Freezing one spin at a time: a lower bound for a 10-site piece of the triangular lattice in the attractive Hubbard model

The sites, with one orbital each, lie on a triangular grid:

   1       2
 3   4   5   6
   7   8
     9  10

The 16 nearest-neighbour bonds are 3–4–5–6, 7–8–9–10, 1–3, 1–4, 2–5, 2–6, 3–7, 4–7, 4–8, 5–8, 7–9 and 8–10. The Hamiltonian is H = −t Σ hᵢⱼ + U Σ nᵢ↑nᵢ↓, where hᵢⱼ = Σσ (c†ᵢσ cⱼσ + h.c.) hops along a bond. Here t = 1 and U = −4, so energies are in units of t.

We bound E₀, the lowest energy of this finite lattice model with eight electrons, from below using only 10×10 matrices.

Bounds are rounded outwards (lower ones down, upper ones up), unless marked “about”. Gaps and percentages come from the printed numbers.

The one-electron levels are −3.666, −1.958, −1.732, 0 (twice), 1 (twice), 1.529, 1.732 and 2.095, so eight free electrons leave an open shell, with two in the two orbitals at 0. Minimizing the one-body part and the interaction separately gives about −30.71. From above, the best determinant found gives −22.628 and a Lanczos vector of spin 0 over 44,100 determinants gives E₀ ≤ −23.961, a correlation energy of 1.333.

Every multiplet has a state with four electrons of each spin. Write H = H↑ + H↓, where H↑ has the up spins' one-body terms and half of the interaction. The down electrons don't move in H↑ (a Falicov–Kimball model), so its minimum is found by freezing them on four sites, lowering those by 2, and filling the lowest four levels. H↓ has the same minimum. There are 210 patterns, in 85 symmetry classes, and all were bounded in interval arithmetic in <0.01 s. These are the lowest eight and the highest two. A bond is cut if just one of its ends holds a frozen electron.

frozen on | equivalent patterns | bonds cut | moving electrons there | energy ≥
{1, 5, 7, 10} | 1 | 12 | 2.95 | −12.4278
{1, 2, 7, 10} | 2 | 10 | 2.88 | −12.2760
{2, 3, 5, 9} | 2 | 10 | 2.90 | −12.1872
{1, 5, 7, 9} | 2 | 11 | 2.92 | −12.1745
{2, 3, 4, 9} | 4 | 11 | 2.90 | −12.1550
{1, 2, 4, 9} | 4 | 10 | 2.92 | −12.1044
{1, 5, 7, 8} | 2 | 11 | 2.85 | −12.1026
{1, 2, 4, 10} | 4 | 9 | 2.84 | −12.0873
{1, 3, 4, 7} | 2 | 4 | 2.31 | −11.4431
{2, 3, 6, 7} | 2 | 7 | not unique | −11.3920

With {1, 5, 7, 10} frozen, the filled levels are −4.562, −3, −2.866 and −2, and the next is −0.438. No pattern cuts more than its 12 bonds. Before rounding, the filled levels add up to the table's first energy, so E₀ ≥ 2×(−12.4278) = −24.8556. That closes 87% of the distance from −30.71 to the upper bound and leaves 67% of the correlation energy.

Nothing yet makes the frozen and the moving electrons share one density, as the two spins do at Sᶻ = 0 in any multiplet. Adding Σ wᵢ(nᵢ↑ − nᵢ↓) to H↑ and subtracting it from H↓ leaves H unchanged, and keeps the halves mirror images. A moving electron now pays wᵢ and a frozen one −wᵢ. The table gives mean densities per spin and site for the pattern above, each rounded on its own, and tuned values of w, with w₁ = 0.

equivalent sites | frozen | moving | trial state | w
1, 10 | 1 | 0.79 | 0.54 | 0
2, 6 | 0 | 0.14 | 0.34 | 0.57
3, 9 | 0 | 0.18 | 0.34 | 0.1
4, 8 | 0 | 0.21 | 0.34 | 0.32
5 | 1 | 0.66 | 0.41 | 0.28
7 | 1 | 0.71 | 0.45 | −0.01

lowest patterns now | bonds cut | filled levels' sum ≥ | Σw over the pattern | energy ≥
{2, 3, 4, 9} | 11 | −11.1261 | 1.09 | −12.2161
{2, 3, 4, 8} | 11 | −10.9044 | 1.31 | −12.2144
{2, 4, 5, 8} | 8 | −10.7220 | 1.49 | −12.2120
{1, 5, 7, 10} | 12 | −11.9395 | 0.27 | −12.2095
{1, 2, 6, 10} | 6 | −11.0665 | 1.14 | −12.2065
{2, 3, 5, 8} | 10 | −10.9360 | 1.27 | −12.2060

So E₀ ≥ 2×(−12.2161) = −24.4322, and the gap shrinks by 47%, to 35% of the correlation energy. For other U and electron numbers N the same steps give:

U | N | a lowest pattern at w = 0 | bonds cut | E₀ ≥ | with tuned w | E₀ ≤ (determinant)
0.5 | 8 | {1, 2, 7, 10} | 10 | −14.119 | −14.108 | −13.975
2 | 8 | {1, 2, 7, 10} | 10 | −12.688 | −12.578 | −11.786
4 | 8 | {1, 2, 7, 10} | 10 | −11.372 | −11.109 | −9.279
8 | 8 | {1, 2, 7, 10} | 10 | −9.843 | −9.377 | −6.671
16 | 8 | {1, 2, 7, 10} | 10 | −8.503 | −7.948 | −4.927
−4 | 2 | {4} | 5 | −8.611 | −8.356 | −7.992
−4 | 4 | {5, 7} | 8 | −14.716 | −14.464 | −13.356
−4 | 6 | {3, 5, 9} | 10 | −20.552 | −20.273 | −18.541
−4 | 10 | {1, 2, 5, 7, 10} | 12 | −28.492 | −27.900 | −26.284
−4 | 12 | {1, 2, 5, 6, 7, 10} | 10 | −31.489 | −30.982 | −29.560
−4 | 14 | {1, 2, 3, 5, 6, 7, 10} | 9 | −34.231 | −33.845 | −32.599